A Schur complement for Rydberg atoms with blockade on a triangle with a tail

The bonds ⟨ij⟩ are 1–2, 1–3, 2–3, 3–4. Each atom is 0 or 1 (excited, at energy δ), and bonded atoms are never both excited. Each allowed flip has amplitude −g. Enclose the lowest eigenvalue E₀ for
  (a) g = 1; δ = −3 on site 3 and −2 elsewhere
  (b) g = 2; δ = −3
  (c) g = 2 on site 3 and 1 elsewhere; δ = −3 on sites 1, 2 and 4 elsewhere

Bounds, including intermediate ones, are rounded outwards (lower ones down, upper ones up). Percentages come from the rounded numbers as printed.

(a) No off-diagonal element is positive, so by Perron–Frobenius some ground state is nonnegative and has every symmetry. Up to the site permutation (1 2), the amplitudes (with their weights) are ψ₁ on 0000 (1), ψ₂ on 1000 (2), ψ₃ on 0010 (1), ψ₄ on 0001 (1), ψ₅ on 1001 (2). The weight w counts the configurations that share an amplitude. H is symmetric for the squared norm Σ wψ², and ⟨H⟩ = Σ wψ(Hψ)/Σ wψ². On the amplitudes, H acts as
  (Hψ)₁ = −2ψ₂ − ψ₃ − ψ₄
  (Hψ)₂ = −ψ₁ − 2ψ₂ − ψ₅
  (Hψ)₃ = −ψ₁ − 3ψ₃
  (Hψ)₄ = −ψ₁ − 2ψ₄ − 2ψ₅
  (Hψ)₅ = −ψ₂ − ψ₄ − 4ψ₅

Single out ψ₅, which has the lowest diagonal entry. Call its index a, and write Hₐₖ for the coefficient of ψₖ in (Hψ)ₐ. The block Q of the other amplitudes has no positive off-diagonal element. So for any positive vector u, it exceeds the diagonal matrix of the ratios dₖ = (Qu)ₖ/uₖ by a sum of squares. Eliminating those amplitudes then proves H ≥ E, if E is below every dₖ and Σₖ HₐₖHₖₐ/(dₖ − E) ≤ Hₐₐ − E. With u = (1, …, 1) the ratios are −4, −3, −4, −3, and E = −5.31 passes:
  1/(−3 + 5.31) + 2/(−3 + 5.31) ≤ 1.2988 ≤ −4 + 5.31 = 1.31.

With u = (4, 4, 2, 7) the ratios are −17/4, −3, −5, −18/7, and E = −5.22 passes:
  1/(−3 + 5.22) + 2/(−18/7 + 5.22) ≤ 1.2056 ≤ −4 + 5.22 = 1.22.

For an upper bound, ψ = (4, 5, 2, 9, 12) has Hψ = (−21, −26, −10, −46, −62) and ⟨H⟩ = (−84 − 260 − 20 − 414 − 1488)/(16 + 50 + 4 + 81 + 288) = −2266/439 ≤ −5.1617. Second-order perturbation theory, Hₐₐ − Σₖ HₐₖHₖₐ/(Hₖₖ − Hₐₐ), gives −4 − 1/2 − 1 = −5.5, provably too low.

Hence −5.22 ≤ E₀ ≤ −5.1617, a gap of 5.0% of the trial energy's depth below the best unsymmetrized configuration (at −4). Numerically (uncertified) E₀ ≈ −5.1621, so the lower bound has over 99% of the slack.

(b) Now
  (Hψ)₁ = −4ψ₂ − 2ψ₃ − 2ψ₄
  (Hψ)₂ = −2ψ₁ − 3ψ₂ − 2ψ₅
  (Hψ)₃ = −2ψ₁ − 3ψ₃
  (Hψ)₄ = −2ψ₁ − 3ψ₄ − 4ψ₅
  (Hψ)₅ = −2ψ₂ − 2ψ₄ − 6ψ₅

Single out ψ₅. With u = (1, …, 1) the ratios are −8, −5, −5, −5, and E = −9 passes:
  4/(−5 + 9) + 8/(−5 + 9) ≤ 3.0000 ≤ −6 + 9 = 3.

With u = (5, 5, 2, 8) the ratios are −8, −5, −8, −17/4, and E = −8.81 passes:
  4/(−5 + 8.81) + 8/(−17/4 + 8.81) ≤ 2.8043 ≤ −6 + 8.81 = 2.81.

For an upper bound, ψ = (6, 7, 2, 12, 14) has Hψ = (−56, −61, −18, −104, −122) and ⟨H⟩ = (−336 − 854 − 36 − 1248 − 3416)/(36 + 98 + 4 + 144 + 392) = −2945/337 ≤ −8.7388. Second-order perturbation theory gives −6 − 4/3 − 8/3 = −10, provably too low.

Hence −8.81 ≤ E₀ ≤ −8.7388, a gap of 2.6% of the trial energy's depth below the best unsymmetrized configuration (at −6). Numerically E₀ ≈ −8.7419, so the lower bound has 96% of the slack.

(c) Now
  (Hψ)₁ = −2ψ₂ − 2ψ₃ − ψ₄
  (Hψ)₂ = −ψ₁ − 3ψ₂ − ψ₅
  (Hψ)₃ = −2ψ₁ + 4ψ₃
  (Hψ)₄ = −ψ₁ + 4ψ₄ − 2ψ₅
  (Hψ)₅ = −ψ₂ − ψ₄ + ψ₅

Single out ψ₂. With u = (1, …, 1) the ratios are −3, 2, 1, 0, and E = −4.58 passes:
  2/(−3 + 4.58) + 1/(0 + 4.58) ≤ 1.4842 ≤ −3 + 4.58 = 1.58.

With u = (3, 1, 1, 1) the ratios are −1, −2, −1, 0, and E = −3.94 passes:
  2/(−1 + 3.94) + 1/(0 + 3.94) ≤ 0.9341 ≤ −3 + 3.94 = 0.94.

For an upper bound, ψ = (16, 25, 4, 4, 6) has Hψ = (−62, −97, −16, −12, −23) and ⟨H⟩ = (−992 − 4850 − 64 − 48 − 276)/(256 + 1250 + 16 + 16 + 72) = −89/23 ≤ −3.8695. Second-order perturbation theory gives −3 − 2/3 − 1/4 ≈ −3.917, within the bounds.

Hence −3.94 ≤ E₀ ≤ −3.8695, a gap of 8.1% of the trial energy's depth below the best unsymmetrized configuration (at −3). Numerically E₀ ≈ −3.8707, so the lower bound has 98% of the slack.